The bottom of a frustrated band on an infinite decorated chain of four sites per cell

The operator cᵢ† puts a particle on site i. H is the sum of h over all shifts of the site numbers by multiples of 4. Enclose the lowest one-particle energy E₀ for
  (a) h = (−2c₁†c₂ + c₂†c₃ − 2c₂†c₄ + c₂†c₅ + c₃†c₅ + c₃†c₆ + c₃†c₈ + c₄†c₆ + h.c.) + c₂†c₂ − c₃†c₃ − c₄†c₄
  (b) h = (c₁†c₂ − c₂†c₃ − 2c₂†c₄ − c₂†c₅ − c₃†c₅ − 2c₃†c₆ − 2c₃†c₈ − c₄†c₆ + h.c.) − c₁†c₁
  (c) h = (−c₁†c₂ + c₂†c₃ − c₂†c₄ + c₂†c₅ + c₃†c₅ + c₃†c₆ + c₃†c₈ − c₄†c₆ + h.c.) + 2c₁†c₁
  (d) h = (c₁†c₂ + c₂†c₃ + 2c₂†c₄ + 2c₂†c₅ − 2c₃†c₅ + c₃†c₆ + c₃†c₈ + 2c₄†c₆ + h.c.) + 2c₃†c₃

Bounds are rounded outwards (lower ones down, upper ones up). Percentages come from the rounded numbers as printed.

(a) For amplitudes that gain a phase z = exp(ik) per cell, H becomes
  [0, −2 + z⁻¹, z⁻¹, 0]
  [−2 + z, 1, 1 + z⁻¹, −2 + z⁻¹]
  [z, 1 + z, −1, z]
  [0, −2 + z, z⁻¹, −1]
Making every hopping negative can only lower E₀, as replacing ψ by |ψ| shows. The least ratio Hψ/ψ of any positive ψ is then a lower bound (Barta). With all hoppings negative and z = 1, (5, 7, 6, 6) goes to (−27, −38, −31, −33), so E₀ ≥ −11/2 = −5.5.

With the true signs, and x = cos k in [−1, 1], the leading minors of H + 4.5 are
  4.5
  4x + 19.75 ≥ 15.75, least at x = −1
  3x + 52.625 ≥ 49.625, least at x = −1
  14x² + 64.5x + 57.6875 ≥ 7.1875, least at x = −1
The last is never negative and the others are positive, so by Sylvester's criterion E₀ ≥ −4.5. But det(H + 4.4) = 13.6x² + 60.56x + 40.8256 is −6.1344 at x = −1, so a level lies below −4.4.

Hence −4.5 ≤ E₀ ≤ −4.4, a gap of 2.4% of the upper bound's depth below the spectrum's mean (at −1/4). Numerically (uncertified) E₀ ≈ −4.4476, so the lower bound has 52% of the slack.

(b) Now H(z) is
  [−1, 1 − z⁻¹, −z⁻¹, 0]
  [1 − z, 0, −1 − 2z⁻¹, −2 − z⁻¹]
  [−z, −1 − 2z, 0, −2z]
  [0, −2 − z, −2z⁻¹, 0]
With all hoppings negative and z = 1, (5, 9, 8, 7) goes to (−31, −55, −46, −43), so E₀ ≥ −31/5 = −6.2.

With the true signs, the leading minors of H + 5.5 are
  4.5
  2x + 22.75 ≥ 20.75, least at x = −1
  −9x + 99.125 ≥ 90.125, least at x = 1
  −44x² − 228.5x + 293.4375 ≥ 20.9375, least at x = 1
So E₀ ≥ −5.5. But det(H + 5.4) = −43.2x² − 220.96x + 255.7216 is −8.4384 at x = 1, so a level lies below −5.4.

Hence −5.5 ≤ E₀ ≤ −5.4, a gap of 1.9% of the upper bound's depth below the spectrum's mean (at −1/4). Numerically E₀ ≈ −5.4297, so the lower bound has 70% of the slack.

(c) Now H(z) is
  [2, −1 + z⁻¹, z⁻¹, 0]
  [−1 + z, 0, 1 + z⁻¹, −1 − z⁻¹]
  [z, 1 + z, 0, z]
  [0, −1 − z, z⁻¹, 0]
With all hoppings negative and z = 1, (5, 9, 7, 6) goes to (−15, −36, −29, −25), so E₀ ≥ −25/6 ≥ −4.17.

With the true signs, the leading minors of H + 3.5 are
  5.5
  2x + 17.25 ≥ 15.25, least at x = −1
  −4x + 45.875 ≥ 41.875, least at x = 1
  −18x² − 74.5x + 102.8125 ≥ 10.3125, least at x = 1
So E₀ ≥ −3.5. But det(H + 3.4) = −17.6x² − 71.92x + 85.7616 is −3.7584 at x = 1, so a level lies below −3.4.

Hence −3.5 ≤ E₀ ≤ −3.4, a gap of 2.6% of the upper bound's depth below the spectrum's mean (at 1/2). Numerically E₀ ≈ −3.4279, so the lower bound has 72% of the slack.

(d) Now H(z) is
  [0, 1 + 2z⁻¹, −2z⁻¹, 0]
  [1 + 2z, 0, 1 + z⁻¹, 2 + 2z⁻¹]
  [−2z, 1 + z, 2, z]
  [0, 2 + 2z, z⁻¹, 0]
With all hoppings negative and z = 1, (6, 9, 5, 7) goes to (−37, −56, −27, −41), so E₀ ≥ −56/9 ≥ −6.23.

With the true signs, the leading minors of H + 5.5 are
  5.5
  −4x + 25.25 ≥ 21.25, least at x = 1
  −53x + 144.375 ≥ 91.375, least at x = 1
  76x² − 517.5x + 462.8125 ≥ 21.3125, least at x = 1
So E₀ ≥ −5.5. But det(H + 5.4) = 75.2x² − 499.44x + 405.8336 is −18.4064 at x = 1, so a level lies below −5.4.

Hence −5.5 ≤ E₀ ≤ −5.4, a gap of 1.7% of the upper bound's depth below the spectrum's mean (at 1/2). Numerically E₀ ≈ −5.4475, so the lower bound has 53% of the slack.